An electron in a layer with a Coulomb-like wall potential and an electric field: local-energy bounds

In effective atomic units, H = −½ d²/dz² − 0.5/z + 0.25z acts in the 1D continuum region 0 < z < 3, with ψ = 0 on both walls. The electric force is 0.25, towards the left wall. Bound E, the lowest level, from both sides.

Bounds, including intermediate ones, are rounded outwards (lower ones down, upper ones up). Gaps and shortfalls come from the printed numbers.

The term 0.25z is at least 0. Removing the wall at z = 3 lowers every level, to the Coulomb level n = 1, so E ≥ −0.5²/(2·1²) = −0.1250. A share 0.48 of the kinetic energy holds −0.5/z above its level n = 1, −0.125/0.48. The other 0.52 sees the empty cavity, whose lowest level exceeds 0.5483, so E ≥ 0.52·0.5483 − 0.125/0.48 ≥ 0.02469. The tangent 0.5/z ≤ (1/8)/z² + 1/2 turns the empty cavity's Bessel order 1/2 into 0. That function's first positive zero exceeds 2.404, so E ≥ 2.404²/18 − 1/2 ≥ −0.1790.

Put z = 3x and write ψ = f(x). On 0 < x < 1,
  Hf = [−2x f″ − (6 − 27x²)f]/(36x).
The boundary conditions are f(0) = 0 and f(1) = 0. If f > 0 inside, E lies between the extremes of the local energy e = Hf/f (Barta). For e to stay finite, f needs f″(0) = −3f′(0) and f″(1) = 0.

Degree 3 allows:
  f = x(1 − x)(2 − x) = 2x − 3x² + x³,
  f′ = 2 − 6x + 3x²,
  f″ = −6 + 6x,
  36x·Hf = 6x² + 48x³ − 81x⁴ + 27x⁵,
  e = (2 + 18x − 9x²)/(24 − 12x).
Expand both polynomials in x^j(1 − x)^(2 − j):
j | numerator | denominator | ratio
0 | 2 | 24 | 0.083
1 | 22 | 36 | 0.611
2 | 11 | 12 | 0.917
The denominators are positive, so f has no other zero and e is a weighted mean of the ratios. Rows 0 and 2 prove 0.083 ≤ E ≤ 0.917.

Degree 7 does better:
  f = x(1 − x)(6 − 3x − 7x² + 10x³ − 5x⁴ + x⁵) = 6x − 9x² − 4x³ + 17x⁴ − 15x⁵ + 6x⁶ − x⁷,
  f′ = 6 − 18x − 12x² + 68x³ − 75x⁴ + 36x⁵ − 7x⁶,
  f″ = −18 − 24x + 204x² − 300x³ + 180x⁴ − 42x⁵,
  36x·Hf = 102x² − 222x³ + 255x⁴ − 378x⁵ + 507x⁶ − 399x⁷ + 162x⁸ − 27x⁹,
  e = (34 − 40x + 45x² − 81x³ + 88x⁴ − 45x⁵ + 9x⁶)/(72 − 36x − 84x² + 120x³ − 60x⁴ + 12x⁵).
Expand both polynomials in x^j(1 − x)^(6 − j):
j | numerator | denominator | ratio
0 | 34 | 72 | 0.4722
1 | 164 | 396 | 0.4141
2 | 355 | 816 | 0.4350
3 | 379 | 864 | 0.4387
4 | 225 | 516 | 0.4360
5 | 72 | 168 | 0.4286
6 | 10 | 24 | 0.4167
Rows 1 and 0, rounded outwards, prove 0.4141 ≤ E ≤ 0.4723.

The next level is Δ ≈ 1.61 higher. Polynomials fitted to flatten e about a numerical solution's energy, checked exactly, give:
degree | lower | upper | gap/Δ | seconds
5 | 0.25 | 0.50 | 0.16 | 0.007
7 | 0.429 | 0.441 | 0.0075 | 0.009
9 | 0.43467 | 0.43484 | 1.1e-4 | 0.01
11 | 0.4347519 | 0.4347591 | 4.5e-6 | 0.02
14 | 0.434755481 | 0.434755494 | 8.1e-9 | 0.03

At E ≈ 0.4348 the eigenfunction's series begins x − 1.5x² − 0.554x³ + 2.24x⁴ − 1.13x⁵, and f/6 begins x − 1.5x² − 0.667x³ + 2.83x⁴ − 2.5x⁵. The printed f of degree 7 has ⟨z⟩ ≈ 1.254, against 1.256 for the eigenfunction (both uncertified). Its bounds are 0.036 Δ apart, while its mean energy is only 2.9e-6 Δ above E (from unrounded values). The comparison bounds fall short of the best upper bound by 0.35 Δ (free atom), 0.25 Δ (shared kinetic energy) and 0.38 Δ (inverse-square tangent).

Local-energy bounds on the same level with ∂ψ/∂z = −σψ at z = 3:
σ | lower | upper
0 | 0.2810 | 0.2811
0.3 | 0.3144 | 0.3145
3 | 0.3960 | 0.3961
∞ (ψ = 0) | 0.4347 | 0.4348